Barta's bound for the Heisenberg model on a 16-site fragment of the simple cubic lattice

For 16 spins 1/2, H = Σ Sᵢ·Sⱼ over 21 bonds: 1–2, 1–3, 2–4, 3–4, 3–8, 4–9, 5–7, 5–11, 6–10, 6–14, 7–8, 8–9, 8–15, 9–10, 9–16, 11–12, 12–13, 12–15, 13–14, 13–16, 15–16. Bound the lowest energy E with total Sᶻ = 0, and the step from E to the lowest energy with Sᶻ = 1.

Bounds are rounded outwards (lower ones down, upper ones up) unless marked “about”. Errors and the step's range come from the printed bounds.

Rotating the sublattice {1,4,5,8,10,12,14,16} by π about z (Marshall) makes every exchange element −1/2, so E ≥ min Hψ/ψ for any ψ > 0 on the 12,870 configurations with 8 spins down. By Lieb–Mattis the ground state has spin (8 − 8)/2 = 0, so E is its energy. If a counts antiparallel bonds, ψ = 1 has Hψ/ψ = 5.25 − a. As a is at most 21 and averages 21×2×8×8/(16×15) = 56/5, −15.75 ≤ E ≤ −5.950.

Take ψ = tᵃ with t = 1.3. Exchanging an antiparallel bond's spins adds −½t^(the change in a) to the diagonal energy. The worst configuration at each a:
a | configurations | down spins of the worst | Hψ/ψ
21 | 2 | {2,3,6,7,9,11,13,15} | −5.25 − ½(5t⁻² + 4t⁻³ + 7t⁻⁴ + 4t⁻⁵ + t⁻⁶) ≥ −9.508
19 | 12 | {1,4,6,7,9,11,13,15} | −4.25 − ½(1 + 2t⁻¹ + 8t⁻² + 4t⁻³ + 4t⁻⁴) ≥ −9.497
18 | 12 | {1,2,6,7,9,11,13,15} | −3.75 − ½(t³ + t + 5t⁻² + 4t⁻³ + 6t⁻⁴ + t⁻⁵) ≥ −9.074
17 | 124 | {2,3,5,6,8,9,12,13} | −3.25 − ½(t + 3 + 4t⁻¹ + 7t⁻² + 2t⁻³) ≥ −9.465
16 | 186 | {2,3,6,7,8,9,11,13} | −2.75 − ½(t⁵ + 1 + 3t⁻¹ + 8t⁻² + 3t⁻³) ≥ −9.310
15 | 500 | {2,3,6,7,8,11,13,15} | −2.25 − ½(t⁶ + 4 + 2t⁻¹ + 5t⁻² + 2t⁻³ + t⁻⁴) ≥ −9.543
14 | 1058 | {3,4,5,6,8,9,12,13} | −1.75 − ½(2t³ + 2t + 4 + 2t⁻¹ + 4t⁻²) ≥ −9.200
13 | 1576 | {1,3,6,7,8,11,13,15} | −1.25 − ½(t⁶ + t⁴ + t² + 3 + 4t⁻² + 2t⁻³ + t⁻⁴) ≥ −9.251
12 | 2136 | {2,3,6,7,8,12,13,15} | −0.75 − ½(t⁶ + t³ + 2t² + 3 + 3t⁻¹ + 2t⁻²) ≥ −9.198
11 | 2416 | {2,3,6,7,8,12,14,15} | −0.25 − ½(t⁶ + t⁴ + 2t² + 2t + 2 + 2t⁻¹ + t⁻²) ≥ −9.147
10 | 2048 | {1,3,6,7,8,12,13,15} | 0.25 − ½(t⁶ + t⁴ + t³ + 3t² + 2 + t⁻¹ + t⁻²) ≥ −8.906
9 | 1448 | {1,3,6,7,8,12,14,15} | 0.75 − ½(t⁶ + 2t⁴ + 3t² + 2t + 1) ≥ −8.855
8 | 800 | {1,3,5,6,7,8,14,15} | 1.25 − ½(t⁶ + t⁴ + t³ + 5t²) ≥ −7.915
7 | 384 | {2,4,5,7,11,12,13,14} | 1.75 − ½(3t⁴ + t³ + 3t²) ≥ −6.168
6 | 138 | {1,2,3,4,11,12,13,14} | 2.25 − ½(2t⁵ + 2t⁴ + 2t²) ≥ −6.010
5 | 18 | {1,3,5,7,8,11,12,15} | 2.75 − ½(t⁶ + 3t⁴ + t²) ≥ −4.793
4 | 12 | {5,6,7,10…14} | 3.25 − ½(4t⁴) ≥ −2.463
So E ≥ −9.543. Raising t worsens the row a = 15, and lowering it a = 21. Numerically, those values of a hold 16% and 9.6% of the true state's weight.

For comparison, H is the sum of the stars of 2, 3 and 4 bonds around {1,4,5,8,10,12,14,16}, with the minima −(2 + 2)/4, −(3 + 2)/4 and −(4 + 2)/4, so E ≥ −4×1 − 3×1.25 − 1.5 = −9.25.

The eigenvector certifies −8.40325 ≤ E ≤ −8.40324. Barta's and Rayleigh's bounds, each optimized, with parameters counted after symmetry and errors relative to that upper end:
  tᵃ (1 parameter): −9.536 (13%) and −7.953 (5.4%)
  a factor per bond (13 parameters, 0.1 s): −9.151 (8.9%) and −8.110 (3.5%)
  + pairs at distance 2 (28 parameters, 0.4 s): −8.932 (6.3%) and −8.299 (1.2%)
  + all pairs (56 parameters, 1 s): −8.721 (3.8%) and −8.362 (0.49%)
Rayleigh's best t is about 1.481, and at its unrounded value Barta's bound is about −14.8.

With 7 spins down, such functions give [−8.372, −7.971]. So by them alone the singlet–triplet gap lies between −8.372 + 8.362 = −0.01 and −7.971 + 8.721 = 0.75, which doesn't even show its sign. That sector's eigenvector certifies [−8.00284, −8.00283], and the two eigenvectors narrow the difference to [0.4004, 0.40042].